The order of the levels of a Woods–Saxon model of the protons in ¹⁵⁴Sm

In the continuum in three dimensions, H = −21∇² + V(r), in MeV and fm, with V(r) = −57/(1 + e^(1.5(r − 6.8))). The spin–orbit term −0.7(ℓ·s)V′/r is added, and so is the field of a uniformly charged ball of radius 6.8, which is 88/r outside it. The parameters are round model values. A level's label starts with its number of radial nodes plus one. In what order do the bound levels come, as 62 spin-½ particles fill them, and how short a proof does each step have?

Bounds are rounded outwards (lower ones down, upper ones up), and each staircase's heights away from the curve that it bounds, sometimes with an extra margin. Gaps between levels come from the printed numbers.

At a fixed energy ε, the reduced radial function obeys w″ = Qw, with Q = ℓ(ℓ + 1)/r² + (U − ε)/21 and U the whole potential. By Sturm's theorem its zeros count the sector's levels below ε, and raising Q can only remove zeros. So a staircase above Q can prove that one level is below ε, and a staircase below Q that the next is above. The table lists consecutive levels from a validated integration, leaving out the deepest, with the running number of states. It then gives the gap to the next level, between the middles of their intervals and relative to the lower one's binding energy, a separating ε, and the fewest steps found for the two staircases, with at most 60 each and round radii.

level | E between | states | gap | ε | steps
1f7/2 | −18.90 and −18.89 | 28 | 16% | −17 | 15 + 19
1f5/2 | −15.91 and −15.90 | 34 | 9.9% | −15.4 | 53 + 38
2p3/2 | −14.33 and −14.32 | 38 | 8.4% | – | none found
2p1/2 | −13.125 and −13.124 | 40 | 5.2% | – | none found
1g9/2 | −12.440 and −12.439 | 50 | 38% | −10 | 13 + 10
1g7/2 | −7.771 and −7.770 | 58 | 10% | – | none found
2d5/2 | −6.978 and −6.977 | 64 | 21% | – | none found
1h11/2 | −5.482 and −5.481 | 76 | 15% | – | none found
2d3/2 | −4.6517 and −4.6516 | 80 | 1.8% | – | none found
3s1/2 | −4.5664 and −4.5663 | 82 | – | – | –
In this model the 62 particles leave two places free in 2d5/2.

Two of these pairs of staircases are written out below. On a step of height ±k², let a be k times its length. Then y = w′/w becomes k(y + k tanh a)/(k + y tanh a) for +k², and k(y − k tan a)/(k + y tan a) for −k². w starts at zero, and the last step adds a zero if it's entered with y < −k. A wall is an infinitely high step, which starts w at zero or ends the count. Each row gives the radius where a step ends, its height (proved in interval arithmetic), a, the new y and the zeros so far. The proof itself uses unrounded a and y.

For 1f7/2 < −17, ℓ = 3 and ℓ·s = 3/2, and a staircase above Q must give at least one zero:
r | height | a | y | zeros
1.75 | wall | – | ∞ | 0
2.55 | 2.918 | 1.367 | 1.946 | 0
3.1 | 0.824 | 0.4993 | 1.189 | 0
3.5 | 0.21 | 0.1833 | 0.8650 | 0
3.9 | −0.071 | 0.1066 | 0.6209 | 0
4.3 | −0.271 | 0.2082 | 0.4080 | 0
4.7 | −0.414 | 0.2574 | 0.2045 | 0
5.6 | −0.508 | 0.6415 | −0.2699 | 0
5.9 | −0.427 | 0.1960 | −0.4354 | 0
6.2 | −0.281 | 0.1590 | −0.5993 | 0
6.5 | −0.077 | 0.08325 | −0.7593 | 0
6.8 | 0.171 | 0.1241 | −0.9159 | 0
7.2 | 0.526 | 0.2901 | −1.105 | 0
7.9 | 1.022 | 0.7077 | −1.464 | 0
∞ | 1.33 | – | k ≈ 1.153 | 1

For 1f5/2 > −17, ℓ = 3 and ℓ·s = −2, and a staircase below Q must give no zeros:
r | height | a | y | zeros
2 | 1.997 | 2.826 | 1.423 | 0
2.45 | 0.986 | 0.4468 | 1.149 | 0
2.8 | 0.509 | 0.2497 | 0.9495 | 0
3.1 | 0.221 | 0.1410 | 0.7914 | 0
3.3 | 0.072 | 0.05367 | 0.6958 | 0
3.5 | −0.052 | 0.04561 | 0.6016 | 0
3.7 | −0.155 | 0.07874 | 0.5091 | 0
3.9 | −0.24 | 0.09798 | 0.4183 | 0
4.1 | −0.309 | 0.1112 | 0.3286 | 0
4.4 | −0.384 | 0.1859 | 0.1928 | 0
5.4 | −0.433 | 0.6580 | −0.2575 | 0
5.6 | −0.365 | 0.1208 | −0.3489 | 0
5.8 | −0.298 | 0.1092 | −0.4395 | 0
6 | −0.207 | 0.09099 | −0.5275 | 0
6.2 | −0.09 | 0.06000 | −0.6100 | 0
6.4 | 0.049 | 0.04427 | −0.6835 | 0
6.7 | 0.205 | 0.1358 | −0.7818 | 0
7.1 | 0.454 | 0.2695 | −0.8701 | 0
∞ | 0.771 | – | k ≈ 0.8781 | 0

For 1g9/2 < −10, ℓ = 4 and ℓ·s = 2, and a staircase above Q must give at least one zero:
r | height | a | y | zeros
2.25 | wall | – | ∞ | 0
3.1 | 2.604 | 1.372 | 1.836 | 0
3.7 | 0.707 | 0.5045 | 1.104 | 0
4.2 | 0.068 | 0.1304 | 0.7348 | 0
4.6 | −0.27 | 0.2078 | 0.4816 | 0
5 | −0.455 | 0.2698 | 0.2464 | 0
5.9 | −0.57 | 0.6795 | −0.2877 | 0
6.2 | −0.453 | 0.2019 | −0.4662 | 0
6.5 | −0.273 | 0.1567 | −0.6389 | 0
6.8 | −0.041 | 0.06075 | −0.8059 | 0
7.2 | 0.302 | 0.2198 | −1.006 | 0
8 | 0.841 | 0.7336 | −1.379 | 0
∞ | 1.083 | – | k ≈ 1.041 | 1

For 1g7/2 > −10, ℓ = 4 and ℓ·s = −5/2, and a staircase below Q must give no zeros:
r | height | a | y | zeros
2.8 | 1.198 | 3.065 | 1.099 | 0
3.4 | 0.368 | 0.3640 | 0.8033 | 0
3.9 | −0.043 | 0.1037 | 0.5571 | 0
4.4 | −0.296 | 0.2720 | 0.3153 | 0
5.8 | −0.428 | 0.9159 | −0.3297 | 0
6.2 | −0.266 | 0.2063 | −0.5052 | 0
6.7 | −0.029 | 0.08515 | −0.6960 | 0
7.5 | 0.352 | 0.4746 | −0.9008 | 0
12 | 0.869 | 4.195 | 0.9078 | 0
∞ | 0.476 | – | k ≈ 0.6899 | 0